A spin-1 Coulomb problem with Rashba coupling, in a Zeeman field

In effective atomic units, H = ½p² + 1.5(S_xp_y − S_yp_x) − ½S_z − 1/r, with spin-1 matrices S. Enclose E, the lowest level with J_z = L_z + S_z = 1 and even parity in z, in the 3D continuum.

Bounds, including intermediate ones, are rounded outwards (lower ones down, upper ones up), and each ε up to which W ≥ 0 is proved is rounded down. Gaps and percentages come from the printed numbers.

Without the attraction, H₀ has the lowest band ½p² − √((1.5p_y)² + (1.5p_x)² + 0.5²). At its minimum the spin makes an angle with the field whose cosine is 2/9, and the energy is E₀ = −1.5²/2 − 0.5²/4.5 = −85/72.

Absorbing the coupling into a matrix gauge field costs at most (2.25 + 2.25)/2, so the diamagnetic inequality gives E ≥ −0.5 − 2.25 − 0.5 = −3.25. Giving 0.2p² to the attraction puts its lowest level in this sector, n = 1, at −0.5/0.4. Then the band of H₀ − 0.2p² starts at −1.5²/1.2 − 0.6·0.5²/4.5 = −229/120. Together, E ≥ −3.1584. From above, the trial function e^(−λr) with nℓ, m, spin = 1s, 0, +1 has ⟨H⟩ = 0.5λ² − λ − 0.5, and λ = 1 gives E ≤ −1.

To prove E ≥ ε, show that H − ε has no negative eigenvalue. For a share t of the kinetic energy, write H − ε = [t(p² + λ²)/2 − 1/r] + W. The bracket is diagonal in the Sturmians, which are Coulomb functions with the common exponent λ and ⟨1/r⟩ = 1. Its entries are tλn − 1, with n = radial nodes + ℓ + 1, so only the first few are negative. If W ≥ 0, then W ≥ WP(PWP)⁻¹PW for any projector P (Aronszajn), and with P on a few Sturmians that leaves a finite matrix. For one function φ, with w = ⟨s, Wφ⟩ on each Sturmian s, the determinant changes sign, so that one negative eigenvalue is lifted, if ⟨φ, Wφ⟩ + Σw²/(tλn − 1) < 0. Sturmians left out of a table have w = 0.

Take t = 0.3, λ = 2.2 and ε = −2.38. Then the band of H₀ − 0.15p² starts at −1.5²/1.4 − 0.7·0.5²/4.5 ≥ −1.64604. That is at least ε + tλ²/2 = −1.654, so W ≥ 0. For the single Sturmian φ with nℓ, m, spin = 1s, 0, +1,
  Wφ = [1.54/r − 0.04 + 1.5(S_xp_y − S_yp_x) − ½S_z]φ.
The table has each operator's element between s and φ at λ = 1. By scaling, w is their sum with the weights −0.04/2.2 ≈ −0.018182, 1.5 and −0.5/2.2 ≈ −0.22727, plus 1.54 for s = φ.
s (nℓ, m, spin) | overlap | S_xp_y − S_yp_x | S_z | w | tλn − 1 | w²/(tλn − 1)
1s, 0, +1 | 1 | 0 | 1 | 1.295 | −0.34 | −4.932
2s, 0, +1 | −√2/2 | 0 | −√2/2 | 0.1736 | 0.32 | 0.09418
2p, 1, 0 | 0 | −√2/2 | 0 | −1.061 | 0.32 | 3.518
The last column and ⟨φ, Wφ⟩ = 1.295 add up to −0.025 < 0. That lifts the bracket's only negative entry, so E ≥ −2.38.

A mixture φ = Σ c·s does better, at t = 0.3, λ = 1.8 and ε = −2.14. Then the band of H₀ − 0.15p² starts at −1.5²/1.4 − 0.7·0.5²/4.5 ≥ −1.64604. That covers ε + tλ²/2 = −1.654. With ⟨X⟩ for ⟨s, Xφ⟩ at λ = 1.8,
  w = ⟨s, Wφ⟩ = 1.26·n·c + 0.52⟨1⟩ + 1.5⟨S_xp_y − S_yp_x⟩ − 0.5⟨S_z⟩.
s (nℓ, m, spin) | c | ⟨1⟩ | ⟨S_xp_y − S_yp_x⟩ | ⟨S_z⟩ | w | tλn − 1 | w²/(tλn − 1)
1s, 0, +1 | 10 | 5.556 | −2.121 | 5.556 | 9.530 | −0.46 | −197.4
2s, 0, +1 | 0 | −3.928 | 0 | −3.928 | −0.07856 | 0.08 | 0.077
2p, 1, 0 | 3 | 3.333 | −7.071 | 0 | −1.313 | 0.08 | 21.55
3s, 0, +1 | 0 | 0 | 1.225 | 0 | 1.838 | 0.62 | 5.449
3p, 1, 0 | 0 | −1.6667 | 0 | 0 | −0.8667 | 0.62 | 1.212
3d, 2, −1 | 0 | 0 | −4.2426 | 0 | −6.364 | 0.62 | 65.32
3d, 0, +1 | 0 | 0 | −1.732 | 0 | −2.598 | 0.62 | 10.89
Here Σ cw = 91.36 and the last column sums to −92.90. Their total is negative, so E ≥ −2.14.

Now P takes all Sturmians with n ≤ N. The upper bound is Rayleigh–Ritz's in the same shells, with its own λ, and both are checked in interval arithmetic.
N | functions | λ | t | lower | upper | gap/binding | seconds, given λ
1 | 1 | 2.2 | 0.3 | −2.38 | −1.00 | 1.8 | 0.009
2 | 3 | 2 | 0.27 | −2.14 | −1.54 | 0.80 | 0.009
3 | 7 | 2 | 0.237 | −1.995 | −1.840 | 0.21 | 0.01
5 | 19 | 2 | 0.22 | −1.9355 | −1.9210 | 0.019 | 0.01
7 | 37 | 2 | 0.22 | −1.92951 | −1.92841 | 0.0015 | 0.01
10 | 75 | 2 | 0.22 | −1.9290672 | −1.929046 | 2.8e-5 | 0.01
14 | 147 | 2 | 0.22 | −1.929059258 | −1.929059179 | 1.1e-7 | 0.03
The binding energy obeys 0.748503623 ≤ E₀ − E ≤ 0.748503703, and relative gaps use its lower end. The earlier lower bounds fall short of the best upper one by 176% (diamagnetic inequality), 164% (shared kinetic energy), 60% (one-function projection) and 28% (mixture).

Perturbation theory from −1/2 adds −0.5 at first order, and −1.125 (ℓ = 1) at second order. Its total, −2.125, is below the best lower bound by 26% of the binding energy.

Keeping only the lowest angular momenta, at N = 10 and the same λ, with t searched afresh:
max ℓ | its weight in ψ at N = 14 (uncertified) | lower | upper
0 | 0.4459 | −2.38 | −0.99
1 | 0.3623 | −2.13 | −1.56
2 | 0.1499 | −1.984 | −1.872
3 | 0.0295 | −1.947 | −1.911
4 | 0.0094 | −1.9334 | −1.9248

At N = 10 and λ = 2, a small t leaves more Sturmians with tλn < 1, and a large t makes W ≥ 0 fail sooner:
t | 1/(tλ) | W ≥ 0 is proved up to ε = | lower
0.02 | 25.0 | −1.2425 | none found
0.06 | 8.33 | −1.3691 | −1.92945
0.1 | 5.00 | −1.5000 | −1.929139
0.22 | 2.27 | −1.9257 | −1.9290672
0.44 | 1.14 | −2.9201 | −2.921

The best Ritz function's moments (uncertified), with the first trial's in brackets, are ⟨1/r⟩ ≈ 1.22 (1.00), ⟨r⟩ ≈ 1.18 (1.50), ⟨S_xp_y − S_yp_x⟩ ≈ −1.49 (0) and ⟨S_z⟩ ≈ 0.410 (1.00).

Other levels, bounded the same way:
sector | level | lower | upper | level − E ≥ | ≤
J_z = 0, even in z | 1 | −2.00431 | −2.00430 | −0.07526 | −0.07524
J_z = 2, even in z | 1 | −1.58730 | −1.58728 | 0.34175 | 0.34178
J_z = −1, even in z | 1 | −1.74671 | −1.74669 | 0.18234 | 0.18237

The sector's lowest level of H + gS_z is concave in g, and its slope is the mean ⟨S_z⟩. So the chords between lower bounds at ±g and E ≤ −1.929059179 enclose that mean.
g | lower at g | lower at −g | mean ≥ | ≤
0.1 | −1.890146630 | −1.972154446 | 0.389 | 0.431
0.01 | −1.924977076 | −1.933183280 | 0.4082 | 0.4125
0.002 | −1.928239469 | −1.929880720 | 0.40985 | 0.41078